Particular solutions in a notched heptagon

The vertices are A(0, 0), B(7, 1), C(2, 4), D(8, 2), E(8, 8), F(1, 8) and G(0, 3), anticlockwise. Enclose the lowest eigenvalues of the continuum −∇² with hard walls.

Bounds are rounded outwards (lower ones down, upper ones up), and the relative error ε is rounded up.

In polar coordinates about a corner, with θ = 0 on the next side and continuous across the polygon, write [ν] = J_ν(0.785r) sin νθ. If ν is a multiple of 180°/angle, this vanishes on both adjacent sides. The sum u of the terms below solves −∇²u = 0.785²u exactly, and is fitted to be small on the walls. Every fit starts from an accurate finite-element estimate of the level.

corner | angle | terms | r, θ at (5, 5.5) | value there
A | 81.87° | −0.32[2.199] | 7.433, 39.6° | 0.0442
B | 39.09° | 3.3[4.604] | 4.924, −35.1° | −0.1736
C | 347.47° | 0.45[0.518] + 1.32[1.036] + 0.5[1.554] − 0.85[2.072] + 0.94[2.590] + 1.14[3.108] − 0.65[3.626] | 3.354, 45.0° | 0.7752
D | 71.57° | −1.76[2.515] | 4.610, 40.6° | −0.7855
E | 90° | 1.1[2] − 0.51[4] | 3.905, 39.8° | 0.5009
F | 101.31° | −0.4[1.777] − 0.31[3.553] | 4.717, 69.3° | −0.0381
G | 168.69° | 0.17[1.067] − 2.18[2.134] + 1.02[3.201] | 5.590, 116.6° | 0.6823

side | u at its midpoint, corner by corner | proved bound on its size along the side
AB | 0.293 + 0.802 − 0.220 + 0.031 − 0.862 = 0.044 | 0.072
BC | −0.092 + 0.289 + 0.161 − 0.017 − 0.365 = −0.024 | 0.030
CD | −0.065 − 0.062 + 0.338 + 0.019 − 0.204 = 0.026 | 0.027
DE | 0.072 + 0.120 + 0.137 + 0.165 − 0.468 = 0.026 | 0.030
EF | 0.087 + 0.029 − 0.282 − 0.181 + 0.339 = −0.008 | 0.054
FG | −0.021 − 0.370 + 0.667 + 0.100 − 0.344 = 0.032 | 0.058
GA | 1.007 − 0.642 − 0.216 − 0.070 − 0.016 = 0.063 | 0.070

On the disc of radius 2.35 about (5, 5.5), the angular mean of u is 1.005 J₀(0.785r), whose square integrates to 1.005²π×2.35²(J₀² + J₁²), with J₀ = 0.314 and J₁ = 0.582 at the rim. So ‖u‖ ≥ 2.76. Then ε = (wall maximum)√area/‖u‖ ≤ 0.072√52.5/2.76 ≤ 0.19, and Moler–Payne puts a level between 0.785²/(1 ± ε), in [0.517, 0.761]. It is λ₁, since finite elements prove λ₂ ≥ 1.13. Longer sums, with the wavenumber refitted, give:

terms | relative error ε | lower | upper | time
24 | 0.021 | 0.609 | 0.637 | 0.7 s
32 | 0.0082 | 0.617 | 0.628 | 0.9 s
40 | 0.00045 | 0.62257 | 0.62314 | 1.1 s
48 | 0.00032 | 0.62265 | 0.62306 | 1.2 s

With one corner left out and all 40 terms placed at the others, ε is useless without C (ν = 0.518), 0.0061 without F (ν = 1.777), 0.0023 without D (ν = 2.515), 0.0012 without G (ν = 1.067), 0.00051 without A (ν = 2.199), 0.00051 without E (ν = 2) and 0.00045 without B (ν = 4.604).

Higher levels are enclosed in the same way, and numbered by finite-element bounds on their neighbours.

level | the one before ≤ | the next ≥ | ε, 48 terms | enclosure
2 | 0.623 | 1.30 | 0.00079 | 1.1575 to 1.1594
3 | 1.16 | 1.79 | 0.00070 | 1.3256 to 1.3276
4 | 1.33 | 1.99 | 0.00099 | 1.8354 to 1.8391